Magnetization steps of spins 1 on a triangle of triangles

All 9 sites have spin s = 1. H = Σ J Sᵢ·Sⱼ over 12 bonds:
J = 1 on 1–2, 1–3, 1–9, 2–3, 3–4, 4–5, 4–6, 5–6, 6–7, 7–8, 7–9, 8–9
Bound the lowest energy E(S) of each total spin. With M the total Sᶻ, which M are provably the ground state's in H − hM?

Bounds on E(S) are rounded outwards (lower ones down, upper ones up). Gaps, steps and percentages come from the printed numbers.

The polarized state has E(9) = 12×1 = 12. A magnon Σ uᵢS⁻ᵢ lowers this by ε if εuᵢ = Σⱼ J sⱼ(uᵢ − uⱼ). Here Σⱼ J sⱼ is 3 on {1,3,4,6,7,9} and 2 on {2,5,8}, which leads to ε(ε − 3)³(ε − 5)(ε² − 5ε + 3)² = 0. The largest ε is 5. With each spin split into 2s spins 1/2, magnons are bosons whose hard cores and SᶻSᶻ repulsion (J > 0) only raise the energy, so E(9 − k) ≥ 12 − 5k, and ε is the saturation field. A mode with this ε has u = 1 on {1,4,7} and −1 on {3,6,9}, and 0 elsewhere.

For S = 3, split H − M into solvable pieces, whose minima add up to a lower bound. S(A) sums the spins on the sites A, and a ⊗ b → c gives the sizes of two spins and of their sum. M′ is a piece's own M:
  S₁·S₉ is least at 1 ⊗ 1 → 0: −2; likewise S₃·S₄ and S₆·S₇
  0.5 S(1,2,3)² − M′ is least at spin 0: 0.5×0 − 1×0 = 0; likewise S(4,5,6)² and S(7,8,9)²
The pieces' fields total 1 on every site. Subtract the squares' s(s+1) terms, 9. The sum is −3×2 − 9 = −15, so at M = S, E(S) ≥ −15 + S.

A moment bound minimizes ⟨H⟩ requiring only ⟨O†O⟩ ≥ 0 for spin polynomials O of a given degree (at degree 3, scalars and vectors on connected sites), and that S² acts as S(S+1) in the moments used. From degree 2 it also uses two facts about a sector's lowest state: ⟨[H, Sᵢ·Sⱼ×Sₖ]⟩ = 0, and ⟨[O, [H, O]]⟩ ≥ 0 for O = Σ c Sᵢ·Sⱼ. At S = 3 the sizes are 8 (<0.1 s), 132 (<0.1 s) and 424 (0.2 s) moments. Certified bounds on E(S), with the pieces retuned for each S:
S | multiplets | magnons ≥ | pieces ≥ | degree 1 ≥ | degree 2 ≥ | degree 3 ≥ | trial ≤
8 | 8 | 7.000 | 7.000 | −0.001 | 6.788 | 6.999 | 7.000
7 | 36 | 2.000 | 2.000 | −3.917 | 2.240 | 2.443 | 2.472
6 | 111 | −3.000 | −3.000 | −7.166 | −1.651 | −1.452 | −1.377
5 | 258 | −8.000 | −6.000 | −9.746 | −4.884 | −4.698 | −4.593
4 | 468 | −13.000 | −9.000 | −11.658 | −7.468 | −7.303 | −7.174
3 | 672 | −18.000 | −12.000 | −13.001 | −9.382 | −9.248 | −9.148
2 | 750 | −23.000 | −13.000 | −14.001 | −10.562 | −10.375 | −10.062
1 | 603 | −28.000 | −14.000 | −14.667 | −11.285 | −11.096 | −10.874
0 | 232 | −33.000 | −15.000 | −15.001 | −11.603 | −11.378 | −11.276

Relative to the spectrum's width, about 12 + 11.276 = 23.276, the worst gaps to the trial energies are 93% for magnons (at S = 0), 16% for pieces (at S = 0), 30% for degree 1 (at S = 8), 2.1% for degree 2 (at S = 2) and 1.3% for degree 3 (at S = 2).

M = S is lowest wherever its trial energy − hS is below the lower bound − hS′ of every other spin S′. That proves these steps below saturation:
  M = 0 between h = 0 and −11.096 + 11.276 = 0.18
  M = 3 between h = −9.148 + 10.375 = 1.227 and −7.303 + 9.148 = 1.845
  M = 4 between h = −7.174 + 9.248 = 2.074 and −4.698 + 7.174 = 2.476
  M = 5 between h = −4.593 + 7.303 = 2.71 and −1.452 + 4.593 = 3.141
  M = 6 between h = −1.377 + 4.698 = 3.321 and 2.443 + 1.377 = 3.82
  M = 7 between h = 2.472 + 1.452 = 3.924 and 7 − 2.472 = 4.528
  M = 8 between h = 7 − 2.443 = 4.557 and 12 − 7 = 5
The widest of these, at 1/3 of the full M, spans 12% of the saturation field. The table leaves M = 1 and 2 undecided.